A two-dimensional exciton near a dielectric interface

At the distance d = 3 begins a medium with 1/9 times the permittivity, so v = 1/r + 0.8/√(r² + 36). In excitonic units the relative motion in the continuum plane has H = −½∇² + V, with V = −v. Enclose E, the second level with angular momentum m = 2.

Bounds are rounded outwards (lower ones down, upper ones up), and coefficients so as to lower each tangent and raise the parabola. Gaps and percentages come from the printed numbers.

On radial functions, with measure r dr, H = −½(d²/dr² + (1/r)d/dr) + 2/r² + V. Near 0, v ≈ 1/r + 2/15, and far out v ≈ 1.8/r − 14.4/r³. Since V ≥ −1.8/r, the Coulomb level with one node, n = 7/2, gives E ≥ −1.8²/(2·3.5²) = −162/1225. V is convex in 1/r, so it lies above its tangent at r = 8.6, −0.025 − 1.442/r. Hence E ≥ −0.025 − 1.442²/(2·3.5²) ≥ −0.1099. V is concave in r², so it lies below the parabola −0.1708 + 0.0002431r² that touches at r = 15. Its frequency is ω = √0.0004862, so E ≤ −0.1708 + 5ω ≤ −0.0605.

Some values, each from the unrounded v:
r | r·v | V | tangent | parabola
0.4 | 1.05 | −2.63 | −3.63 | −0.171
1 | 1.13 | −1.13 | −1.47 | −0.171
3 | 1.36 | −0.453 | −0.506 | −0.169
6 | 1.57 | −0.261 | −0.265 | −0.162
9 | 1.67 | −0.185 | −0.185 | −0.151
10 | 1.69 | −0.169 | −0.169 | −0.146
20 | 1.77 | −0.0883 | −0.0971 | −0.0736
30 | 1.78 | −0.0595 | −0.0731 | 0.0480
60 | 1.80 | −0.0299 | −0.0490 | 0.704

Temple's E ≥ ⟨H⟩ − variance/(ρ − ⟨H⟩) needs a floor ρ under all but two levels of m = 2. The tangent at r = 13, with n = 9/2, gives −0.0099 − 1.599²/(2·4.5²) ≥ −0.0731. That is used as ρ.

Lehmann's and Ritz's bounds from r² (1 + (α − 0.4)r)exp(−αr), with a geometric sequence of α chosen afresh in each row. The moments (uncertified) are Ritz's, and the variance is that of the mixture with the highest Temple bound. Gaps are relative to the binding at the best upper bound.
functions | first α | ratio | ⟨r⟩ | ⟨v⟩ | variance | lower | upper | gap/binding | seconds, given the α
2 | 0.39 | 1.2 | 12.1 | 0.175 | 7.4e-6 | −0.10011 | −0.09982 | 0.0029 | 0.01
3 | 0.39 | 1.3 | 11.9 | 0.177 | 1.1e-7 | −0.0998844 | −0.0998810 | 3.4e-5 | 0.01
4 | 0.4 | 1.3 | 11.9 | 0.178 | 6.2e-8 | −0.0998826 | −0.0998810 | 1.6e-5 | 0.01
6 | 0.3 | 1.3 | 11.9 | 0.178 | 4.1e-9 | −0.09988163 | −0.09988149 | 1.4e-6 | 0.02
9 | 0.3 | 1.2 | 11.9 | 0.178 | 1.4e-10 | −0.0998815184 | −0.0998815139 | 4.5e-8 | 0.02

So −0.0998815184 ≤ E ≤ −0.0998815139. Half of the variance comes from r < 2.6 with two functions, and from r < 27 with 9. Relative to the binding energy, the earlier lower bounds fall short of the best upper one by 32% (Coulomb) and 10% (tangent).

Varying d:
d | tangent | parabola | lower | upper
1.05 | −0.1275 | −0.064 | −0.119586 | −0.119585
2.1 | −0.118 | −0.0624 | −0.107490 | −0.107489
3 | −0.1099 | −0.0605 | −0.099882 | −0.099881
4.2 | −0.1007 | −0.0578 | −0.092207 | −0.092206
8.4 | −0.0803 | −0.0495 | −0.076164 | −0.076163